Density-matrix bounds for the azide ion (N₃⁻) as its N–N bonds stretch, (12e, 10o)

The model geometry is linear, with these bond lengths in Å: N1–N2, N2–N3 1.18. From there N1–N2 and N2–N3 are set to r = 1, 1.18, 1.4, 1.7, 2, 2.4 and 2.9 Å, the pieces moving rigidly. At each point H is the Coulomb Hamiltonian of 12 electrons in the 10 natural orbitals of a ¹Ag CASSCF/cc-pVDZ solution, with 5 inner orbitals (3 ag, 2 b₁u) kept full. The orbitals are instead those of ¹Au at 2.9 Å and ¹B₂u at 2 and 2.4 Å. This finite model is defined by its integrals in double precision, and its lower bounds say nothing about the continuum.

Orbitals at 1.18 Å (D2h labels; main atomic weights):
1 (ag): σ(N–N); N1/N3 2p 50%, N2 2s 48%
2 (b₂u), 3 (b₃u): π(N–N); N2 2p 60%, N1/N3 2p 40%
4 (b₁u): σ(N–N); N1/N3 2p 53%, N2 2p 45%
5 (b₂g), 6 (b₃g): nonbonding π; N1/N3 2p 98%
7 (b₂u), 8 (b₃u): π*(N–N); N1/N3 2p 60%, N2 2p 40%
9 (ag): σ*(N–N); N2 2s 44%, N1/N3 2p 43%
10 (b₁u): σ*(N–N); N2 2p 39%, N1/N3 2p 36%

E(r) is H's lowest singlet eigenvalue, in millihartree (mEh) from −163.266 hartree. The correlation energy will mean its depth below Φ, the closed-shell determinant of these orbitals with most weight in that state (or the lowest, where none has any). How do the lower bounds hold up along this path, and do MP2 or coupled cluster fall below them?

Energy bounds are rounded outwards (lower ones down, upper ones up), and MP2, CCSD and CCSD(T) energies towards E. The bounds' gaps, and the percentages that follow, come from the printed numbers.

⟨H⟩ is linear in the one- and two-electron density matrices (the moments), so its minimum under conditions that every state obeys is a lower bound, here certified in interval arithmetic. The minimizing moments are called the optimum. With annihilators a, occupations n = a†a and their total N, ⟨B†B⟩ ≥ 0 for any linear combination B of monomials aa (D), a†a† (Q) or a†a (G). For aaa (T1) or a†aa (T2), the three-electron terms cancel in ⟨B†B + BB†⟩ ≥ 0. The moments are spin-invariant, and obey the sum rules ⟨X(N − 12)⟩ = ⟨XS_z⟩ = 0 for X = 1 or a†a.

Full CI gives the trial state Ψ, which is numerically exact, so the gaps below are the lower bounds' own slack.
r | state | natural occupations | weight of Φ | correlation energy | E ≤
1 Å | ¹Ag | 1.99 1.99 1.99 1.99 1.96 1.96 0.05 0.05 0.01 0.01 | 0.94 | 147 | 12.509
1.18 Å | ¹Ag | 1.98 1.97 1.97 1.97 1.93 1.93 0.09 0.09 0.03 0.02 | 0.89 | 207 | −207.015
1.4 Å | ¹Ag | 1.97 1.95 1.95 1.94 1.88 1.88 0.17 0.17 0.06 0.03 | 0.81 | 290 | −126.69
1.7 Å | ¹Ag | 1.97 1.89 1.89 1.86 1.79 1.79 0.32 0.32 0.12 0.06 | 0.66 | 400 | 64.13
2 Å | ¹B₂u | 1.99 1.92 1.74 1.32 1.18 1.03 0.99 0.79 0.76 0.27 | < 0.01 | 499 | 186.4
2.4 Å | ¹B₂u | 2.00 1.98 1.47 1.10 1.06 1.03 1.01 0.96 0.90 0.51 | < 0.01 | 551 | 204.0
2.9 Å | ¹Au | 2.00 1.99 1.10 1.05 1.05 1.00 1.00 0.95 0.95 0.91 | < 0.01 | 628 | 210.2
At 2 Å, 2.4 Å and 2.9 Å, Φ is a poor reference. It may lie well above the Hartree–Fock determinant, which would make the relative gaps there look smaller.

Lower bounds, with each gap as a share of the correlation energy:
r | DQ | DQG | DQG+T1 | DQG+T1+T2
1 Å | −660 (457%) | −2.25 (10%) | 3.50 (6.1%) | 12.017 (0.33%)
1.18 Å | −1284 (520%) | −230.7 (11%) | −222.72 (7.6%) | −208.471 (0.70%)
1.4 Å | −2028 (656%) | −167.0 (14%) | −155.7 (10%) | −131.19 (1.6%)
1.7 Å | −2575 (660%) | −3.7 (17%) | 10.2 (13%) | 48.68 (3.9%)
2 Å | −2877 (614%) | 82.8 (21%) | 104.1 (16%) | 132.8 (11%)
2.4 Å | −3075 (595%) | 125.1 (14%) | 140.7 (11%) | 153.7 (9.1%)
2.9 Å | −3174 (539%) | 145.4 (10%) | 153.3 (9.1%) | 158.5 (8.2%)
mean seconds | 0.2 | 0.3 | 0.9 | 5.0

Next is the DQG optimum, uncertified. An eigenvalue is the least value of a condition's mean square over B with coefficients of norm 1 (– if above −10⁻⁵). At 1.7 Å, 2 Å, 2.4 Å and 2.9 Å another singlet is so close that the optimum may resemble a mixture of states.
r | DQG gap | largest difference from Ψ's occupations | T1 eigenvalue | T2 eigenvalue | gap closed by T1
1 Å | 14.759 | 0.0077 | −0.0037 | −0.0042 | 39%
1.18 Å | 23.685 | 0.018 | −0.0081 | −0.0086 | 34%
1.4 Å | 40.31 | 0.037 | −0.018 | −0.021 | 28%
1.7 Å | 67.83 | 0.10 | −0.027 | −0.051 | 20%
2 Å | 103.6 | 0.40 | −0.063 | −0.15 | 21%
2.4 Å | 78.9 | 0.68 | −0.094 | −0.17 | 20%
2.9 Å | 64.8 | 0.63 | −0.12 | −0.19 | 12%

At 1.18 Å, Ψ has the leading weights |2222220000⟩ 0.890, |2222111100⟩ 0.026, |2222202000⟩ 0.014 (digits are occupations of that point's natural orbitals, in order). The DQG optimum violates T1, for example on orbitals 4 [σ(N–N)] and 9, 10 [σ*(N–N)]. For B = a₁₀↑a₉↑a₄↑ (braces are anticommutators), {B†, B} = n₄↑n₉↑n₁₀↑ + (1−n₄↑)(1−n₉↑)(1−n₁₀↑) = 1 − n₄↑ − n₉↑ − n₁₀↑ + n₄↑n₉↑ + n₄↑n₁₀↑ + n₉↑n₁₀↑ has the mean 0.0003 in Ψ, but −0.0016 in that optimum. Alone, this inequality gives E ≥ −230.4, closing 1.3% of the gap.

That optimum also violates T2, for example on orbitals 4 [σ(N–N)] and 9, 10 [σ*(N–N)]. Take B₁ = a†₄↓a₁₀↑a₉↑ and B₂ = a†₉↓a₁₀↑a₄↑.
rounded mean of | Ψ | DQG
{B₁†, B₁} = (1−n₄↓)n₉↑n₁₀↑ + n₄↓(1−n₉↑)(1−n₁₀↑) = n₄↓ − n₄↓n₉↑ − n₄↓n₁₀↑ + n₉↑n₁₀↑ | 0.9691 | 0.9721
{B₂†, B₂} = n₄↑(1−n₉↓)n₁₀↑ + (1−n₄↑)n₉↓(1−n₁₀↑) | 0.0027 | 0.0007
{B₁†, B₂} = −[n₁₀↑ + (1−n₁₀↑)]a†₉↑a†₉↓a₄↓a₄↑ = −a†₉↑a†₉↓a₄↓a₄↑ | 0.0365 | 0.0529
In the last column the cross term's size exceeds the Cauchy–Schwarz limit √(0.9721×0.0007) = 0.0261. For B = B₁ − 12B₂, ⟨B†B + BB†⟩ = 0.9721 + 144×0.0007 − 24×0.0529 = −0.1967, against 0.4819 in Ψ. Alone, this 2×2 block gives E ≥ −230.4, closing 1.3% of the gap.

At 2 Å, where the DQG gap is largest in mEh, Ψ has the leading weights |2222121000⟩ 0.132, |2222201100⟩ 0.113, |2221111110⟩ 0.091. The DQG optimum violates T1, for example on orbitals 3 [σ(N–N)] and 7, 10 [σ*(N–N)]. For B = a₁₀↑a₇↑a₃↑, {B†, B} = n₃↑n₇↑n₁₀↑ + (1−n₃↑)(1−n₇↑)(1−n₁₀↑) = 1 − n₃↑ − n₇↑ − n₁₀↑ + n₃↑n₇↑ + n₃↑n₁₀↑ + n₇↑n₁₀↑ has the mean 0.005 in Ψ, but −0.058 in that optimum. Alone, this inequality gives E ≥ 85.2, closing 2.3% of the gap.

That optimum also violates T2, for example on orbitals 3 [σ(N–N)], 4 [nonbonding π], 7 [σ*(N–N)], 9 [π*(N–N)] and 10 [σ*(N–N)]. Take B₁ = a†₉↑a₁₀↑a₇↑ and B₂ = a†₄↑a₁₀↑a₃↑.
rounded mean of | Ψ | DQG
{B₁†, B₁} = n₇↑(1−n₉↑)n₁₀↑ + (1−n₇↑)n₉↑(1−n₁₀↑) = n₉↑ − n₇↑n₉↑ + n₇↑n₁₀↑ − n₉↑n₁₀↑ | 0.187 | 0.071
{B₂†, B₂} = n₃↑(1−n₄↑)n₁₀↑ + (1−n₃↑)n₄↑(1−n₁₀↑) | 0.077 | −0.006
{B₁†, B₂} = [n₁₀↑ + (1−n₁₀↑)]a†₄↑a†₇↑a₉↑a₃↑ = a†₄↑a†₇↑a₉↑a₃↑ | −0.041 | −0.053
The last column's −0.006 for B₂ is already impossible, and the cross term makes it worse. For B = B₁ + B₂, ⟨B†B + BB†⟩ = 0.071 − 0.006 − 2×0.053 = −0.041, against 0.182 in Ψ. Alone, this 2×2 block gives E ≥ 83.1, closing 0.3% of the gap.

At 2.9 Å, Ψ has the leading weights |2211111111⟩ 0.040, |2211211101⟩ 0.028, |2212111011⟩ 0.028. The DQG optimum violates T1, for example on orbitals 2 [N2 2pσ], 3 [nonbonding σ] and 10 [σ*(N–N)]. For B = a₁₀↑a₃↑a₂↑, {B†, B} = n₂↑n₃↑n₁₀↑ + (1−n₂↑)(1−n₃↑)(1−n₁₀↑) = 1 − n₂↑ − n₃↑ − n₁₀↑ + n₂↑n₃↑ + n₂↑n₁₀↑ + n₃↑n₁₀↑ has the mean 0.135 in Ψ, but −0.046 in that optimum. Alone, this inequality gains next to nothing.

MP2, CCSD (iterated from the CISD amplitudes) and CCSD(T) are floating-point values for the same H, on the restricted Hartree–Fock solution that Φ relaxes to. A value below a lower bound is marked with the first rung that shows it. A – means that the method was not run, the reference being too poor, or did not converge. Unmarked values lie above E.
r | HOMO–LUMO gap (hartree) | MP2 | CCSD | CCSD(T)
1 Å | 0.85 | 20.2 | 17.7 | 12.90
1.18 Å | 0.63 | −205.92 | −194.9 | −206.37
1.4 Å | 0.47 | −146.7 < DQG+T1+T2 | −99.3 | −126.02
1.7 Å | 0.35 | 38.1 < DQG+T1+T2 | 120.8 | 66.2
2 Å | – | – | – | –
2.4 Å | – | – | – | –
2.9 Å | – | – | – | –
MP2 is below this H's exact energy at 1.4 Å and 1.7 Å, at 1.4 Å by at least −131.19 − (−146.7) = 15.51 mEh (5.3% of the correlation energy).

One point's lower bound and another's upper bound enclose E(2.9 Å) − E(1.18 Å), which the trial energies put at 417.215.
conditions | at least | at most | width over that
DQG | 145.4 − (−207.015) = 352.415 | 210.2 − (−230.7) = 440.9 | 21%
DQG+T1 | 153.3 − (−207.015) = 360.315 | 210.2 − (−222.72) = 432.92 | 17%
DQG+T1+T2 | 158.5 − (−207.015) = 365.515 | 210.2 − (−208.471) = 418.671 | 13%
DQG proves that 1.18 Å is the lowest of these points in this orbital space, whereas DQ cannot rule out 1 Å, 1.4 Å, 1.7 Å, 2 Å, 2.4 Å or 2.9 Å.